# A lower bound from local energies: one C–H σ bond and one Ge–C σ bond of methylgermane with its C–Ge bond stretched to 2.75 Å

Methylgermane (CH₆Ge, SMILES C[GeH3]), with its C–Ge bond stretched from 1.96 to 2.75 Å. Bond lengths in Å: C–H4 1.09. We keep 4 electrons in 4 atom-centred combinations of RHF/def2-SVP orbitals, and freeze the other 40. They are 1 = sp(C→H4), 2 = s(H4), 3 = sp(C→Ge), 4 = sp(Ge→C). Only the Coulomb integrals (pp|qq) and the larger exchange integrals (pq|pq) are kept, and the mean field of the others is included in h. Off-diagonal elements of h that are smaller than 20 millihartree are dropped.

H = Σ h_pq E_pq + ½ Σ (pq|rs) (E_pq E_rs − δ_qr E_ps), where E_pq = a†_p↑ a_q↑ + a†_p↓ a_q↓. It is defined by these rounded integrals, in units of 5 millihartree, with h_pq = h_qp and (pq|rs) = (qp|rs) = (rs|pq). Any others are zero.
h11 = −355, h22 = −282, h33 = −332, h44 = −205, h12 = −79, h13 = −10, h24 = −7, h34 = −23
(11|11) = 159, (11|22) = 99, (11|33) = 115, (11|44) = 47, (22|22) = 160, (22|33) = 71, (22|44) = 37, (33|33) = 124, (33|44) = 56, (44|44) = 83
(13|13) = 11

Proved bounds are rounded outwards, and the gaps between them come from the printed numbers. Means, estimates and other approximate numbers below are rounded one at a time, so a list of them can miss its exact total in the last digit, and one that shows as zero may just be small. The bounds and gains that are used to compare choices come from unrounded coefficients, so a proof with rounded ones can differ from them. Choices that are combined are tuned again together, so their gains do not simply add.

The aim is to bound the lowest energy E with two up and two down electrons from below, using only a guess at the sizes of the ground state's amplitudes.

## A trial state

For an upper bound use a Gutzwiller state ψ. Start from the determinant with these molecular orbitals, given as unnormalized combinations of orbitals 1 to 4:
two electrons in each of (19, 20, 0, 0) and (0, 0, 13, 20)
Expand it in occupations of the original orbitals, and multiply each term by g_p for every doubly occupied p, with g = (1, 0.7, 1, 0.35).
Let z1 be the number of electrons in orbital 1 minus one, m1 its up electrons minus its down electrons, and so on. Summing exactly over the determinants of ψ gives, after rounding,
⟨z⟩ ≈ (0.10, −0.10, 0.05, −0.05)
⟨z²⟩ ≈ (0.42, 0.42, 0.26, 0.26)
The off-diagonal elements of h contribute −195.019 to its energy and the rest of H −719.595, both rounded up, so E ≤ −914.61.

## One square for each pair of determinants

Choose any positive number u_I for each determinant I. If H connects I and J by the element t, take the vector v = u_J |I⟩ ± u_I |J⟩, with the sign of t. The nonnegative operator |t| v v†/(u_I u_J) has that same element, and has |t| u_J/u_I and |t| u_I/u_J on its diagonal. Subtracting one of these for every such pair leaves a diagonal operator, with the values
e_I = H_II − Σ_J |H_IJ| u_J/u_I, summed over J ≠ I.
So E is at least the lowest of these local energies, which is Barta's inequality. The off-diagonal elements of H are the h_pq, for an electron that moves between p and q, and the exchange integrals (pq|pq), for two opposite spins that change places or a pair that moves. Measure the local energies from −760, the lowest H_II, and write a determinant by what each orbital holds.

Taking every u = 1 gives Gershgorin's bound.

The lowest local energies are those of these determinants, and of any with the same sum:
|↑↓↑↓⟩: 0 − 2·79 − 2·23 = −204
|↑↓↓↑⟩: 11 − 2·79 − 2·23 − 2·10 − 2·7 − 11 = −238
|20↑↓⟩: 41 − 2·79 − 2·23 − 10 − 7 = −180
So E ≥ −760 − 238 = −998. The mean local energy, weighted by u², is about −95.56.
That mean is the energy of u itself when the signs are ignored, so no choice of u can give a bound above it.

## Improving the guess

Raising u for a determinant raises its own local energy and lowers its neighbours'. So u should grow where the local energy is lowest. Take u to be a product of factors g^f, like a Jastrow factor, where each f is a simple function of the occupations. These are the families to try:
- each orbital's charge: z1, z2, z3, z4
- Gutzwiller factors: z1², z2², z3², z4²
- spins across the strong hops: m1 m2
- charges across the strong hops: z1 z2
- both ends of a strong hop charged: z1² z2²
- other pairs of charges: z1 z3, z1 z4, z2 z3, z3 z4
- other coupled spins: m1 m3, m2 m4, m3 m4
A family is promising if it accounts for much of the variation in the local energy. So each round shows the share of its variance, weighted by u², that a least-squares fit gains from the family. But the bound depends only on the lowest local energies, so a family helps only if it tells those determinants from their neighbours. The last column is the lowest local energy with that family added, when all the g are tuned to make it highest (computed, not proved). We take the best by that column, for up to four rounds. After each choice we tune the g with a preference for values near 1, round them, and then adjust them in steps of 0.01 to raise the bound. That preference, as well as the rounding, can leave the bound below the value in the table.

## Round 1

| family | share of the variance | lowest local energy |
| --- | --- | --- |
| each orbital's charge | 7% | −238.0 |
| Gutzwiller factors | 20% | −210.3 |
| spins across the strong hops | 36% | −207.0 |
| charges across the strong hops | 23% | −215.3 |
| both ends of a strong hop charged | 1% | −213.8 |
| other pairs of charges | 54% | −207.3 |
| other coupled spins | 37% | −199.3 |

Take other coupled spins. Tuning, rounding and adjusting the g gives
u = 1.04^(m1 m3) · 0.92^(m2 m4) · 0.7^(m3 m4)

The lowest local energies are those of these determinants, and of any with the same sum, where the ratios are shown rounded:
|↑↓↑↓⟩: 0 − 158·1.04515 − 46·0.73161 ≈ −198.79
|↑↓↓↑⟩: 11 − 158·0.95680 − 46·0.66976 − 20·0.72800 − 14·0.64400 − 11·0.49000 ≈ −199.95
|2002⟩: 70 − 169·1.0000 − 46·1.4286 − 20·0.9615 − 14·1.0870 ≈ −199.16
So E ≥ −760 − 199.95 = −959.95. The mean local energy, weighted by u², is about −112.55.

## Round 2

| family | share of the variance | lowest local energy |
| --- | --- | --- |
| each orbital's charge | 8% | −196.3 |
| Gutzwiller factors | 21% | −189.7 |
| spins across the strong hops | 19% | −198.5 |
| charges across the strong hops | 5% | −199.3 |
| both ends of a strong hop charged | 8% | −199.3 |
| other pairs of charges | 54% | −188.4 |

Take other pairs of charges. Tuning, rounding and adjusting the g gives
u = 1.11^(m1 m3) · 0.9^(m2 m4) · 0.31^(m3 m4) · 1.65^(z1 z3) · 1.39^(z1 z4) · 1.19^(z2 z3) · 0.46^(z3 z4)

The lowest local energies are those of these determinants, and of any with the same sum, where the ratios are shown rounded:
|↑↓↑↓⟩: 0 − 158·1.0010 − 46·0.6746 ≈ −189.19
|↑↓20⟩: 43 − 79·1.0025 − 79·0.9975 − 23·1.4854 − 23·1.4824 − 10·0.3309 − 7·0.3866 ≈ −189.27
|0022⟩: 117 − 11·12.9303 − 20·5.3452 − 14·3.9954 ≈ −188.07
So E ≥ −760 − 189.28 = −949.28. The mean local energy, weighted by u², is about −150.16.

## Round 3

| family | share of the variance | lowest local energy |
| --- | --- | --- |
| each orbital's charge | 20% | −185.7 |
| Gutzwiller factors | 46% | −171.9 |
| spins across the strong hops | 46% | −171.9 |
| charges across the strong hops | 46% | −171.9 |
| both ends of a strong hop charged | 45% | −172.2 |

Take Gutzwiller factors. Tuning, rounding and adjusting the g gives
u = 1.05^(m1 m3) · 0.96^(m2 m4) · 0.33^(m3 m4) · 1.57^(z1 z3) · 1.29^(z1 z4) · 1.31^(z2 z3) · 0.49^(z3 z4) · 0.99^(z1²) · 0.9^(z2²) · 1.05^(z3²) · 0.96^(z4²)

The lowest local energies are those of these determinants, and of any with the same sum, where the ratios are shown rounded:
|↑↓↓↑⟩: 11 − 158·0.8981 − 46·0.6843 − 20·0.2294 − 14·0.2737 − 11·0.1089 ≈ −172.00
|20↑↓⟩: 41 − 79·1.1313 − 79·1.1134 − 23·0.7307 − 23·0.6307 − 10·0.2672 − 7·0.2729 ≈ −172.23
|↑↓20⟩: 43 − 79·0.9590 − 79·0.8278 − 23·1.4848 − 23·1.4614 − 10·0.3581 − 7·0.3507 ≈ −171.96
So E ≥ −760 − 172.23 = −932.23. The mean local energy, weighted by u², is about −152.58.

## Round 4

| family | share of the variance | lowest local energy |
| --- | --- | --- |
| each orbital's charge | 35% | −160.6 |
| spins across the strong hops | 0% | −171.9 |
| charges across the strong hops | 0% | −171.9 |
| both ends of a strong hop charged | 2% | −169.8 |

Take each orbital's charge. Tuning, rounding and adjusting the g gives
u = 1.07^(m1 m3) · 0.94^(m2 m4) · 0.34^(m3 m4) · 1.53^(z1 z3) · 1.26^(z1 z4) · 1.38^(z2 z3) · 0.5^(z3 z4) · 1.02^(z1²) · 0.82^(z2²) · 0.98^(z3²) · 0.95^(z4²) · 1.01^(z1) · 0.89^(z2) · 1.1^(z3)

The lowest local energies are those of these determinants, and of any with the same sum, where the ratios are shown rounded:
|↑↓↑↓⟩: 0 − 79·0.9437 − 79·0.7328 − 23·0.6924 − 23·0.5722 ≈ −161.53
|↑↓↓↑⟩: 11 − 79·0.9547 − 79·0.7413 − 23·0.7004 − 23·0.5789 − 10·0.2589 − 10·0.2182 − 7·0.2797 − 7·0.2216 − 11·0.1156 ≈ −161.96
|2002⟩: 70 − 158·0.9270 − 46·1.5289 − 20·0.4480 − 14·0.3495 − 11·0.0981 ≈ −161.73
So E ≥ −760 − 161.96 = −921.96. The mean local energy, weighted by u², is about −154.80.

## Where the slack is

The bound is about 7.35 below the upper bound. In ψ the squares account for 5.76 of that, and local energies above the lowest for 1.59. A perfect u would make all the local energies equal, and give about −917.85 (computed, not proved), which is the lowest energy if every off-diagonal element of H is made negative. The rest of the way to E is the price of ignoring the signs, which can't all be favourable around every loop of moves.

## Result

So −921.96 ≤ E ≤ −914.61 is proved for this Hamiltonian. The window is 7.35 wide (about 37 millihartree). Diagonalizing in floating point gives E ≈ −915.38, which isn't part of the proof.

# The same method for one C–H σ bond and one Ge–C σ bond of methylgermane with its C–Ge bond stretched to 3.95 Å

Methylgermane (CH₆Ge, SMILES C[GeH3]), with its C–Ge bond stretched from 1.96 to 3.95 Å. Bond lengths in Å: C–H4 1.09. We keep 4 electrons in 4 atom-centred combinations of RHF/def2-SVP orbitals, and freeze the other 40. They are 1 = sp(C→H4), 2 = s(H4), 3 = sp(C→Ge), 4 = sp(Ge→C). Only the Coulomb integrals (pp|qq) and the larger exchange integrals (pq|pq) are kept, and the mean field of the others is included in h. Off-diagonal elements of h that are smaller than 20 millihartree are dropped.

H = Σ h_pq E_pq + ½ Σ (pq|rs) (E_pq E_rs − δ_qr E_ps), where E_pq = a†_p↑ a_q↑ + a†_p↓ a_q↓. It is defined by these rounded integrals, in units of 5 millihartree, with h_pq = h_qp and (pq|rs) = (qp|rs) = (rs|pq). Any others are zero.
h11 = −337, h22 = −270, h33 = −300, h44 = −165, h12 = −79, h13 = −8, h23 = 4, h34 = −8
(11|11) = 160, (11|22) = 100, (11|33) = 111, (11|44) = 33, (22|22) = 160, (22|33) = 70, (22|44) = 28, (33|33) = 112, (33|44) = 38, (44|44) = 76
(13|13) = 11

The aim is to bound the lowest energy E with two up and two down electrons from below, using only a guess at the sizes of the ground state's amplitudes.

## A trial state

For an upper bound use a Gutzwiller state ψ. Start from the determinant with these molecular orbitals, given as unnormalized combinations of orbitals 1 to 4:
two electrons in each of (49, 50, 2, 0) and (1, −1, 15, 50)
Expand it in occupations of the original orbitals, and multiply each term by g_p for every doubly occupied p, with g = (0.95, 0.7, 0.9, 0.1).
Summing exactly over the determinants of ψ gives, after rounding,
⟨z⟩ ≈ (0.11, −0.10, −0.02, 0.02)
⟨z²⟩ ≈ (0.41, 0.41, 0.09, 0.08)
The off-diagonal elements of h contribute −163.7509 to its energy and the rest of H −670.7094, both rounded up, so E ≤ −834.46.

## One square for each pair of determinants

The off-diagonal elements of H are the h_pq, for an electron that moves between p and q, and the exchange integrals (pq|pq), for two opposite spins that change places or a pair that moves. Measure the local energies from −703, the lowest H_II, and write a determinant by what each orbital holds.

Taking every u = 1 gives Gershgorin's bound.

The lowest local energies are those of these determinants, and of any with the same sum:
|↑↓↑↓⟩: 0 − 2·79 − 2·8 − 2·4 = −182
|↑↓↓↑⟩: 11 − 2·79 − 4·8 − 11 = −190
|20↑↓⟩: 39 − 2·79 − 3·8 − 4 = −147
So E ≥ −703 − 190 = −893. The mean local energy, weighted by u², is about −65.89.

## Improving the guess

Take u to be a product of factors g^f, like a Jastrow factor, where each f is a simple function of the occupations. These are the families to try:
- each orbital's charge: z1, z2, z3, z4
- Gutzwiller factors: z1², z2², z3², z4²
- spins across the strong hops: m1 m2
- charges across the strong hops: z1 z2
- both ends of a strong hop charged: z1² z2²
- other pairs of charges: z1 z3, z1 z4, z2 z3, z3 z4
- other coupled spins: m1 m3, m2 m3, m3 m4
The last column is the lowest local energy with that family added, when all the g are tuned to make it highest (computed, not proved).

## Round 1

| family | share of the variance | lowest local energy |
| --- | --- | --- |
| each orbital's charge | 10% | −190.0 |
| Gutzwiller factors | 27% | −164.1 |
| spins across the strong hops | 33% | −167.6 |
| charges across the strong hops | 20% | −170.7 |
| both ends of a strong hop charged | 1% | −170.7 |
| other pairs of charges | 48% | −168.5 |
| other coupled spins | 32% | −162.9 |

Take other coupled spins. Tuning, rounding and adjusting the g gives
u = 1.06^(m1 m3) · 1.04^(m2 m3) · 0.35^(m3 m4)

The lowest local energies are those of these determinants, and of any with the same sum, where the ratios are shown rounded:
|↑↓↑↓⟩: 0 − 158·0.98113 − 24·0.34340 ≈ −163.26
|↑↓↓↑⟩: 11 − 158·1.01923 − 32·0.35673 − 11·0.11326 ≈ −162.70
|2002⟩: 67 − 169·1.0000 − 16·2.8571 − 16·0.9434 ≈ −162.81
So E ≥ −703 − 163.27 = −866.27. The mean local energy, weighted by u², is about −112.00.

## Round 2

| family | share of the variance | lowest local energy |
| --- | --- | --- |
| each orbital's charge | 12% | −162.0 |
| Gutzwiller factors | 28% | −153.7 |
| spins across the strong hops | 25% | −154.9 |
| charges across the strong hops | 3% | −156.5 |
| both ends of a strong hop charged | 23% | −155.5 |
| other pairs of charges | 30% | −159.9 |

Take Gutzwiller factors. Tuning, rounding and adjusting the g gives
u = 1.35^(m1 m3) · 1.34^(m2 m3) · 0.49^(m3 m4) · 1.24^(z1²) · 0.72^(z2²) · 0.87^(z3²) · 1.67^(z4²)

The lowest local energies are those of these determinants, and of any with the same sum, where the ratios are shown rounded:
|↑↓↑↓⟩: 0 − 158·0.8862 − 16·0.7066 − 8·0.3047 ≈ −153.76
|20↑↓⟩: 39 − 79·1.1284 − 79·1.1118 − 16·0.7119 − 8·0.3438 − 4·0.5921 ≈ −154.49
|2002⟩: 67 − 158·1.120 − 16·1.405 − 11·1.000 − 16·0.687 ≈ −154.43
So E ≥ −703 − 154.49 = −857.49. The mean local energy, weighted by u², is about −87.09.

## Round 3

| family | share of the variance | lowest local energy |
| --- | --- | --- |
| each orbital's charge | 7% | −144.8 |
| spins across the strong hops | 0% | −153.7 |
| charges across the strong hops | 30% | −147.7 |
| both ends of a strong hop charged | 1% | −148.7 |
| other pairs of charges | 33% | −143.8 |

Take other pairs of charges. Tuning, rounding and adjusting the g gives
u = 1.31^(m1 m3) · 1.27^(m2 m3) · 0.4^(m3 m4) · 1.06^(z1²) · 0.85^(z2²) · 0.65^(z3²) · 0.72^(z4²) · 1.69^(z1 z3) · 1.28^(z1 z4) · 1.5^(z2 z3) · 0.61^(z3 z4)

The lowest local energies are those of these determinants, and of any with the same sum, where the ratios are shown rounded:
|↑↓↓↑⟩: 11 − 158·0.92938 − 16·0.31655 − 16·0.16821 − 11·0.09920 ≈ −144.69
|↑02↓⟩: 33 − 79·1.107 − 8·6.115 − 4·7.001 − 8·1.268 − 4·0.653 ≈ −144.13
|↑↓20⟩: 59 − 79·1.0236 − 79·0.7931 − 8·3.3612 − 8·3.1590 − 8·0.6119 − 4·0.6089 ≈ −144.01
So E ≥ −703 − 144.69 = −847.69. The mean local energy, weighted by u², is about −127.74.

## Round 4

| family | share of the variance | lowest local energy |
| --- | --- | --- |
| each orbital's charge | 35% | −134.1 |
| spins across the strong hops | 0% | −143.8 |
| charges across the strong hops | 0% | −143.8 |
| both ends of a strong hop charged | 1% | −143.2 |

Take each orbital's charge. Tuning, rounding and adjusting the g gives
u = 1.29^(m1 m3) · 1.25^(m2 m3) · 0.4^(m3 m4) · 1.07^(z1²) · 0.78^(z2²) · 0.65^(z3²) · 0.7^(z4²) · 1.71^(z1 z3) · 1.26^(z1 z4) · 1.54^(z2 z3) · 0.6^(z3 z4) · 0.96^(z1) · 0.84^(z2) · 1.08^(z3) · 1.14^(z4)

The lowest local energies are those of these determinants, and of any with the same sum, where the ratios are shown rounded:
|↑↓↓↑⟩: 11 − 79·0.9844 − 79·0.7536 − 8·0.3304 − 8·0.2966 − 8·0.1889 − 8·0.1492 − 11·0.1024 ≈ −135.15
|↑02↓⟩: 33 − 79·1.081 − 8·5.634 − 4·6.095 − 8·1.357 − 4·0.586 ≈ −135.05
|2002⟩: 67 − 158·0.924 − 16·2.752 − 16·0.663 − 11·0.121 ≈ −134.96
So E ≥ −703 − 135.15 = −838.15. The mean local energy, weighted by u², is about −129.83.

## Where the slack is

The bound is about 3.69 below the upper bound. In ψ the squares account for 2.29 of that, and local energies above the lowest for 1.40. A perfect u would make all the local energies equal, and give about −836.17 (computed, not proved), which is the lowest energy if every off-diagonal element of H is made negative. The rest of the way to E is the price of ignoring the signs, which can't all be favourable around every loop of moves.

## Result

So −838.15 ≤ E ≤ −834.46 is proved for this Hamiltonian. The window is 3.69 wide (about 18 millihartree). Diagonalizing in floating point gives E ≈ −835.11, which isn't part of the proof.

# The same method for 8 electrons in 6 orbitals of carbonyl ylide with its O–C3 bond stretched to 1.70 Å

Carbonyl ylide (C₂H₄O, SMILES C=[O+][CH2-], with its heavy atoms numbered from the left), with its O–C3 bond stretched from 1.29 to 1.70 Å. Bond lengths in Å: C1–O 1.28; C1–H4 1.07. We keep 8 electrons in 6 atom-centred combinations of RHF/6-31G* orbitals, and freeze the other 16. They are 1 = sp(O), 2 = sp(C1→H4), 3 = s(H4), 4 = p(C1), 5 = p(O), 6 = p(C3). Only the Coulomb integrals (pp|qq) and the larger exchange integrals (pq|pq) are kept, and the mean field of the others is included in h. Off-diagonal elements of h that are smaller than 30 millihartree are dropped.

H = Σ h_pq E_pq + ½ Σ (pq|rs) (E_pq E_rs − δ_qr E_ps), where E_pq = a†_p↑ a_q↑ + a†_p↓ a_q↓. It is defined by these rounded integrals, in units of 10 millihartree, with h_pq = h_qp and (pq|rs) = (qp|rs) = (rs|pq). Any others are zero.
h11 = −401, h22 = −302, h33 = −233, h44 = −284, h55 = −375, h66 = −210, h12 = −7, h23 = −43, h45 = −14, h56 = −7
(11|11) = 91, (11|22) = 33, (11|33) = 25, (11|44) = 33, (11|55) = 74, (11|66) = 27, (22|22) = 83, (22|33) = 51, (22|44) = 61, (22|55) = 34, (22|66) = 18, (33|33) = 82, (33|44) = 38, (33|55) = 25, (33|66) = 14, (44|44) = 61, (44|55) = 36, (44|66) = 19, (55|55) = 82, (55|66) = 28, (66|66) = 54
(15|15) = 9, (24|24) = 7

The aim is to bound the lowest energy E with four up and four down electrons from below, using only a guess at the sizes of the ground state's amplitudes.

## A trial state

For an upper bound use a Gutzwiller state ψ. Start from the determinant with these molecular orbitals, given as unnormalized combinations of orbitals 1 to 6:
two electrons in each of (50, 1, −1, 0, 0, 0), (0, 1, 1, 0, 0, 0), (0, 0, 0, 47, 50, 6) and (0, 0, 0, −5, 1, 25)
Expand it in occupations of the original orbitals, and multiply each term by g_p for every doubly occupied p, with g = (0.7, 0.95, 0.7, 0.4, 0.85, 0.25).
Summing exactly over the determinants of ψ gives, after rounding,
⟨z⟩ ≈ (1.00, 0.12, −0.12, −0.07, 0.44, 0.63)
⟨z²⟩ ≈ (1.00, 0.41, 0.41, 0.26, 0.50, 0.63)
The off-diagonal elements of h contribute −109.577 to its energy and the rest of H −1428.928, both rounded up, so E ≤ −1538.50.

## One square for each pair of determinants

The off-diagonal elements of H are the h_pq, for an electron that moves between p and q, and the exchange integrals (pq|pq), for two opposite spins that change places or a pair that moves. Measure the local energies from −1454, the lowest H_II, and write a determinant by what each orbital holds.

Taking every u = 1 gives Gershgorin's bound.

The lowest local energies are those of these determinants, and of any with the same sum:
|2↑↓↑2↓⟩: 0 − 2·43 − 14 − 2·7 = −114
|2↑↓↑↓2⟩: 8 − 2·43 − 2·14 − 2·7 = −120
|2↑↓↓↑2⟩: 15 − 2·43 − 2·14 − 3·7 = −120
So E ≥ −1454 − 120 = −1574. The mean local energy, weighted by u², is about 27.05.

## Improving the guess

Take u to be a product of factors g^f, like a Jastrow factor, where each f is a simple function of the occupations. These are the families to try:
- each orbital's charge: z1, z2, z3, z4, z5, z6
- Gutzwiller factors: z1², z2², z3², z4², z5², z6²
- spins across the strong hops: m2 m3, m4 m5
- charges across the strong hops: z2 z3, z4 z5
- both ends of a strong hop charged: z2² z3², z4² z5²
- other pairs of charges: z1 z2, z1 z4, z1 z5, z2 z4, z2 z5, z3 z4
- other coupled spins: m1 m2, m1 m5, m2 m4, m5 m6
The last column is the lowest local energy with that family added, when all the g are tuned to make it highest (computed, not proved).

## Round 1

| family | share of the variance | lowest local energy |
| --- | --- | --- |
| each orbital's charge | 77% | −111.4 |
| Gutzwiller factors | 24% | −103.3 |
| spins across the strong hops | 10% | −107.4 |
| charges across the strong hops | 41% | −109.3 |
| both ends of a strong hop charged | 11% | −108.2 |
| other pairs of charges | 36% | −118.0 |
| other coupled spins | 1% | −120.0 |

Take Gutzwiller factors. Tuning, rounding and adjusting the g gives
u = 4.41^(z1²) · 0.73^(z2²) · 1.25^(z3²) · 0.87^(z4²) · 1.14^(z5²) · 2.08^(z6²)

The lowest local energies are those of these determinants, and of any with the same sum, where the ratios are shown rounded:
|2↑↓↑↓2⟩: 8 − 86·0.9125 − 28·0.9918 − 7·0.5481 − 7·0.1655 ≈ −103.24
|2↑↓↓↑2⟩: 15 − 86·0.9125 − 28·0.9918 − 7·1.0000 − 7·0.5481 − 7·0.1655 ≈ −103.24
|220022⟩: 26 − 86·1.096 − 28·1.008 − 7·1.000 ≈ −103.48
So E ≥ −1454 − 103.48 = −1557.48. The mean local energy, weighted by u², is about 27.45.

## Round 2

| family | share of the variance | lowest local energy |
| --- | --- | --- |
| each orbital's charge | 59% | −93.9 |
| spins across the strong hops | 3% | −103.2 |
| charges across the strong hops | 38% | −99.9 |
| both ends of a strong hop charged | 1% | −103.1 |
| other pairs of charges | 29% | −90.3 |
| other coupled spins | 1% | −103.2 |

Take other pairs of charges. Tuning, rounding and adjusting the g gives
u = 3.08^(z1²) · 0.83^(z3²) · 0.69^(z4²) · 0.92^(z5²) · 1.23^(z6²) · 1.11^(z1 z2) · 0.86^(z1 z4) · 1.1^(z1 z5) · 1.34^(z2 z4) · 0.97^(z2 z5) · 1.54^(z3 z4)

The lowest local energies are those of these determinants, and of any with the same sum, where the ratios are shown rounded:
|220022⟩: 26 − 86·0.97367 − 28·1.10479 − 7·0.26901 ≈ −90.55
|220↑↓2⟩: 27 − 86·1.0854 − 14·0.9051 − 14·0.4452 − 7·0.7981 ≈ −90.84
|2202↑↓⟩: 59 − 86·1.2474 − 14·1.9012 − 7·1.2074 − 7·1.0605 ≈ −90.77
So E ≥ −1454 − 90.84 = −1544.84. The mean local energy, weighted by u², is about 39.13.

## Round 3

| family | share of the variance | lowest local energy |
| --- | --- | --- |
| each orbital's charge | 21% | −87.6 |
| spins across the strong hops | 2% | −89.8 |
| charges across the strong hops | 18% | −87.8 |
| both ends of a strong hop charged | 1% | −89.7 |
| other coupled spins | 0% | −90.1 |

Take each orbital's charge. Tuning, rounding and adjusting the g gives
u = 1.93^(z1²) · 0.89^(z2²) · 0.92^(z3²) · 0.67^(z4²) · 0.91^(z5²) · 0.68^(z6²) · 0.93^(z1 z2) · 1.1^(z1 z4) · 0.72^(z1 z5) · 1.61^(z2 z4) · 0.95^(z2 z5) · 1.84^(z3 z4) · 2.82^(z1) · 0.72^(z2) · 0.58^(z3) · 0.51^(z4) · 1.16^(z5) · 1.48^(z6)

The lowest local energies are those of these determinants, and of any with the same sum, where the ratios are shown rounded:
|220↑↓2⟩: 27 − 86·1.0579 − 14·0.9855 − 14·0.3772 − 7·0.7174 ≈ −88.08
|202↑2↓⟩: 46 − 86·1.3395 − 7·1.2579 − 14·0.5369 − 14·0.1824 ≈ −88.07
|↑2↓022⟩: 49 − 7·9.422 − 28·1.222 − 43·0.767 − 7·0.556 ≈ −88.04
So E ≥ −1454 − 88.08 = −1542.08. The mean local energy, weighted by u², is about −43.56.

## Round 4

| family | share of the variance | lowest local energy |
| --- | --- | --- |
| spins across the strong hops | 26% | −87.4 |
| charges across the strong hops | 27% | −87.1 |
| both ends of a strong hop charged | 11% | −87.3 |
| other coupled spins | 7% | −87.4 |

Take charges across the strong hops. Tuning, rounding and adjusting the g gives
u = 2.27^(z1²) · 0.69^(z2²) · 0.61^(z3²) · 0.53^(z4²) · 0.75^(z5²) · 0.77^(z6²) · 0.97^(z1 z2) · 1.1^(z1 z4) · 0.96^(z1 z5) · 1.03^(z2 z4) · 0.95^(z2 z5) · 1.18^(z3 z4) · 2.44^(z1) · 0.73^(z2) · 0.61^(z3) · 0.63^(z4) · 1.09^(z5) · 1.37^(z6) · 0.51^(z2 z3) · 0.66^(z4 z5)

The lowest local energies are those of these determinants, and of any with the same sum, where the ratios are shown rounded:
|2↑↓↑2↓⟩: 0 − 43·0.9101 − 43·0.7484 − 7·1.3442 − 14·0.4680 − 7·0.0900 ≈ −87.91
|2↑↓↑↓2⟩: 8 − 43·0.9580 − 43·0.7110 − 14·0.9094 − 14·0.3989 − 7·0.7440 − 7·0.0909 ≈ −87.93
|2↑↓↓↑2⟩: 15 − 43·0.9580 − 43·0.7110 − 14·0.9094 − 7·1.0000 − 14·0.3989 − 7·0.7440 − 7·0.0909 ≈ −87.93
So E ≥ −1454 − 87.93 = −1541.93. The mean local energy, weighted by u², is about −57.35.

## Where the slack is

The bound is about 3.43 below the upper bound. In ψ the squares account for 1.93 of that, and local energies above the lowest for 1.49. Rounding accounts for the remaining 0.01. A perfect u would give about −1538.96 (computed, not proved), which is the lowest energy if every off-diagonal element of H is made negative. The rest of the way to E is the price of ignoring the signs, which can't all be favourable around every loop of moves.

## Result

So −1541.93 ≤ E ≤ −1538.50 is proved for this Hamiltonian. The window is 3.43 wide (about 34 millihartree). Diagonalizing in floating point gives E ≈ −1538.95, which isn't part of the proof.